Stark shift of thiobenzaldehyde at 3 kV/cm

Treat thiobenzaldehyde (SMILES S=Cc1ccccc1), with the dihedral S–C–C–C near 0°, as a rigid rotor with principal axes a, b and c, ignoring nuclear spin and any torsion or inversion (whose tunnelling can average away a component of a real dipole). Its calculated dipole (B3LYP/def2-SVPD) is 3.38 D along the a axis and 0.69 D along the b axis. With no angular momentum about the field, a state is a function of the field's direction n = (x, y, z) in the frame (a, b, c). In GHz, with its rounded rotational constants, a coupling of 0.5034 per D·kV/cm and L = −i n×∇ on the unit sphere,

H = 5.03 L_x² + 1.01 L_y² + 0.843 L_z² − 5.1x − 1.04y.

Bound its lowest eigenvalue E, and how well 3 kV/cm orients the dipole. All claims are about this model, not about experiment.

Bounds, including derived ones and any figure marked "at least", are rounded outwards (lower ones down, upper ones up), and the field term's minimum is rounded down. Gaps and percentages come from the printed bounds.

The field term alone gives E ≥ −5.20496. To use the kinetic energy, take Barta's bound E ≥ min Hψ/ψ with ψ = exp(k·n). The linear part of this local energy is (1.853k_x − 5.1)x + (5.873k_y − 1.04)y, when k_z = 0, and the rest is −5.03(n×k)_x² − 1.01(n×k)_y² − 0.843(n×k)_z². Cancelling the linear part, with k ≈ (2.75, 0.177, 0), proves E ≥ −7.81, worse than before. The better choice k = (1.3, 0.13, 0) has

Hψ/ψ ≈ −2.6911x − 0.2765y − 0.0142x² + 0.2849xy − 1.4247y² − 1.7919z².

Add 1.792(x² + y² + z² − 1), which is zero, and complete the squares:

1.778(x + 0.08014y − 0.7569)² + 0.3559(y − 0.08548)² + 9.3×10⁻⁵ z² − 2.813.

Done in exact fractions, this gives E ≥ −2.814.

From above, k = (1.6, 0.14, 0) has |⟨n⟩| = coth 2|k| − 1/(2|k|) = 0.691938, with |k| = 1.60611, and energy (0.691938/1.60611)(0.9265·1.6² + 2.9365·0.14² − 5.1·1.6 − 1.04·0.14). Hence E ≤ −2.531.

For a convergent ladder, keep the spherical harmonics up to J, and within the rest replace the field term by its minimum, about −5.20496. That lowers H and leaves only shell J + 1 coupled; higher shells lie above 0.843(J + 2)(J + 3) − 5.20496. At J = 0 the coupled levels solve E = −5.1²/[3(−3.352 − E)] − 1.04²/[3(0.668 − E)], the rest of shell 1 lies at 0.835, and the bound is the least of all these.

J | lower | Ritz (upper) | gap/|E| | time
0 | −5.1 | 0 | 200% | 6 ms
1 | −3.07 | −2.18 | 35% | 6 ms
2 | −2.561 | −2.522 | 1.5% | 6 ms
3 | −2.54624 | −2.54548 | 0.030% | 8 ms
4 | −2.5460589 | −2.5460516 | 0.00029% | 8 ms
5 | −2.5460577 | −2.5460575 | 7.9×10⁻⁶% | 9 ms

So the exponentials miss E by 11% from below and 0.59% from above, and the ladder passes them at J = 2 and J = 3. Second-order perturbation theory, −(5.1²/1.853 + 1.04²/5.873)/3 = −4.74, is too low by at least 2.1. Harmonic libration about the field, with quanta 2.962 and 3.491, gives half their sum less 5.20496, or −1.978, too high by at least 0.56. Taken alone, the dipole along a gives [−2.5134, −2.5133] and the dipole along b gives [−0.060997, −0.060996]; their sum is too low by at least 0.028.

E is concave in the field, and its slope against the relative field is −√(5.1² + 1.04²)⟨cos⟩, for the angle between dipole and field. At 2.97 and 3.03 kV/cm it is at least −2.510163 and −2.582036, against at most −2.546057 midway. So (−2.510163 + 2.546057)/0.01 ≤ √(5.1² + 1.04²)⟨cos⟩ ≤ (−2.546057 + 2.582036)/0.01, and for thiobenzaldehyde ⟨cos⟩ lies in [0.6896, 0.6913]. The last Ritz state has ⟨n⟩ = (0.692, 0.063, 0), uncertified, for a dipole along (0.98, 0.2, 0). The next eigenvalue of this H, 1.853 above E without a field, lies in [2.341917, 2.341920] by the last row's matrices, which is 4.88797 to 4.88798 above it.

Gaps and ratios use the printed bounds unless stated. Intermediate decimals and uncertified values are each rounded from full precision. The comparisons with E use the table's best bounds, which are tighter than the worked exponentials'.